Local energies for atoms coupled to cavities on a pentagonal bipyramid

The bonds ⟨ij⟩ are 1–2, 1–5, 1–6, 1–7, 2–3, 2–6, 2–7, 3–4, 3–6, 3–7, 4–5, 4–6, 4–7, 5–6, 5–7. N bosonic excitations hop by −Σ t(bᵢ†bⱼ + bⱼ†bᵢ). On sites 1, 2, 3, 4 and 5 a two-level atom holds at most one, at energy δ, and elsewhere a cavity holds any number, at energy 0. Enclose the lowest eigenvalue E₀ for
  (a) N = 3; t = 1; δ = 4
  (b) N = 3; t = 1; δ = −1
  (c) N = 3; t = 3; δ = −1

Bounds are rounded outwards (lower ones down, upper ones up). Percentages come from the rounded numbers as printed.

(a) Use the symmetric wavefunction ψ of the N positions, labelled by the sites' occupations. A hop from a site with n bosons then carries a factor n. No off-diagonal element is positive, so by Perron–Frobenius some ground state is nonnegative and has every symmetry. Up to the site permutations (1 2 3 4 5), (6 7) and (1 2)(3 5), the amplitudes (with their weights) are ψ₁ on 1110000 (30), ψ₂ on 1101000 (30), ψ₃ on 1100010 (60), ψ₄ on 1010010 (60), ψ₅ on 1000020 (30), ψ₆ on 1000011 (30), ψ₇ on 0000030 (2), ψ₈ on 0000021 (6). The weight w counts the configurations that share an amplitude, times N!/Π nᵢ!. H is symmetric for the squared norm Σ wψ², and ⟨H⟩ = Σ wψ(Hψ)/Σ wψ². On the amplitudes, H acts as
  (Hψ)₁ = 12ψ₁ − 2ψ₂ − 4ψ₃ − 2ψ₄
  (Hψ)₂ = −2ψ₁ + 10ψ₂ − 2ψ₃ − 4ψ₄
  (Hψ)₃ = −2ψ₁ − ψ₂ + 8ψ₃ − 2ψ₄ − 2ψ₅ − 2ψ₆
  (Hψ)₄ = −ψ₁ − 2ψ₂ − 2ψ₃ + 6ψ₄ − 2ψ₅ − 2ψ₆
  (Hψ)₅ = −4ψ₃ − 4ψ₄ + 2ψ₅ − ψ₇ − ψ₈
  (Hψ)₆ = −4ψ₃ − 4ψ₄ + 2ψ₆ − 2ψ₈
  (Hψ)₇ = −15ψ₅
  (Hψ)₈ = −5ψ₅ − 10ψ₆
The row sums are 4, 2, −1, −3, −8, −8, −15, −15, so E₀ ≥ −15 (Gershgorin).

For any positive ψ, the lowest level is a weighted average of the entry-by-entry ratios Hψ/ψ, as the overlap of ψ with that nonnegative ground state shows. So the least ratio is a lower bound (Barta), while ⟨H⟩ is an upper bound. ψ = (1, 1, 1, 1, 2, 2, 5, 5) gives Hψ = (4, 2, −5, −7, −14, −14, −30, −30), with ratios 4, 2, −5, −7, −7, −7, −6, −6. The least gives E₀ ≥ −7, and ⟨H⟩ = (120 + 60 − 300 − 420 − 840 − 840 − 300 − 900)/(30 + 30 + 60 + 60 + 120 + 120 + 50 + 150) = −171/31 ≤ −5.5161.

ψ = (2, 2, 3, 4, 7, 7, 16, 16) gives Hψ = (0, −6, −18, −16, −46, −46, −105, −105), with ratios of about 0, −3, −6, −4, −6.57, −6.57, −6.56, −6.56. The least gives E₀ ≥ −46/7 ≥ −6.5715, and ⟨H⟩ = (−360 − 3240 − 3840 − 9660 − 9660 − 3360 − 10080)/(120 + 120 + 540 + 960 + 1470 + 1470 + 512 + 1536) = −5025/841 ≤ −5.9750.

Hence −6.5715 ≤ E₀ ≤ −5.9750, a gap of 10% of the trial energy's depth below the best unsymmetrized configuration (at 0). Numerically (uncertified) E₀ ≈ −6.1333, so the lower bound has 73% of the slack.

(b) Now
  (Hψ)₁ = −3ψ₁ − 2ψ₂ − 4ψ₃ − 2ψ₄
  (Hψ)₂ = −2ψ₁ − 5ψ₂ − 2ψ₃ − 4ψ₄
  (Hψ)₃ = −2ψ₁ − ψ₂ − 2ψ₃ − 2ψ₄ − 2ψ₅ − 2ψ₆
  (Hψ)₄ = −ψ₁ − 2ψ₂ − 2ψ₃ − 4ψ₄ − 2ψ₅ − 2ψ₆
  (Hψ)₅ = −4ψ₃ − 4ψ₄ − 3ψ₅ − ψ₇ − ψ₈
  (Hψ)₆ = −4ψ₃ − 4ψ₄ − 3ψ₆ − 2ψ₈
  (Hψ)₇ = −15ψ₅
  (Hψ)₈ = −5ψ₅ − 10ψ₆
The row sums are −11, −13, −11, −13, −13, −13, −15, −15, so E₀ ≥ −15.

ψ = (4, 5, 4, 5, 5, 5, 6, 6) gives Hψ = (−48, −61, −51, −62, −63, −63, −75, −75), with ratios −12, −12.2, −12.75, −12.4, −12.6, −12.6, −12.5, −12.5. The least gives E₀ ≥ −51/4 = −12.75, and ⟨H⟩ = (−5760 − 9150 − 12240 − 18600 − 9450 − 9450 − 900 − 2700)/(480 + 750 + 960 + 1500 + 750 + 750 + 72 + 216) ≤ −12.4589.

ψ = (51, 65, 55, 67, 69, 69, 83, 83) gives Hψ = (−637, −805, −687, −835, −861, −861, −1035, −1035), with ratios of about −12.49, −12.38, −12.49, −12.46, −12.48, −12.48, −12.47, −12.47. The least gives E₀ ≥ −687/55 ≥ −12.4910, and ⟨H⟩ = (−974610 − 1569750 − 2267100 − 3356700 − 1782270 − 1782270 − 171810 − 515430)/(78030 + 126750 + 181500 + 269340 + 142830 + 142830 + 13778 + 41334) ≤ −12.4649.

Hence −12.4910 ≤ E₀ ≤ −12.4649, a gap of 0.28% of the trial energy's depth below the best unsymmetrized configuration (at −3). Numerically E₀ ≈ −12.4650, so the lower bound has over 99% of the slack.

(c) Now
  (Hψ)₁ = −3ψ₁ − 6ψ₂ − 12ψ₃ − 6ψ₄
  (Hψ)₂ = −6ψ₁ − 9ψ₂ − 6ψ₃ − 12ψ₄
  (Hψ)₃ = −6ψ₁ − 3ψ₂ − 2ψ₃ − 6ψ₄ − 6ψ₅ − 6ψ₆
  (Hψ)₄ = −3ψ₁ − 6ψ₂ − 6ψ₃ − 8ψ₄ − 6ψ₅ − 6ψ₆
  (Hψ)₅ = −12ψ₃ − 12ψ₄ − 7ψ₅ − 3ψ₇ − 3ψ₈
  (Hψ)₆ = −12ψ₃ − 12ψ₄ − 7ψ₆ − 6ψ₈
  (Hψ)₇ = −45ψ₅
  (Hψ)₈ = −15ψ₅ − 30ψ₆
The row sums are −27, −33, −29, −35, −37, −37, −45, −45, so E₀ ≥ −45.

ψ = (3, 4, 3, 4, 4, 4, 5, 5) gives Hψ = (−93, −120, −108, −131, −142, −142, −180, −180), with ratios −31, −30, −36, −32.75, −35.5, −35.5, −36, −36. The least gives E₀ ≥ −36, and ⟨H⟩ = (−8370 − 14400 − 19440 − 31440 − 17040 − 17040 − 1800 − 5400)/(270 + 480 + 540 + 960 + 480 + 480 + 50 + 150) ≤ −33.7038.

ψ = (9, 11, 11, 13, 15, 15, 20, 20) gives Hψ = (−303, −375, −367, −443, −513, −513, −675, −675), with ratios of about −33.67, −34.09, −33.36, −34.08, −34.2, −34.2, −33.75, −33.75. The least gives E₀ ≥ −171/5 = −34.2, and ⟨H⟩ = (−81810 − 123750 − 242220 − 345540 − 230850 − 230850 − 27000 − 81000)/(2430 + 3630 + 7260 + 10140 + 6750 + 6750 + 800 + 2400) ≤ −33.9397.

Hence −34.2 ≤ E₀ ≤ −33.9397, a gap of 0.84% of the trial energy's depth below the best unsymmetrized configuration (at −3). Numerically E₀ ≈ −33.9424, so the lower bound has 99% of the slack.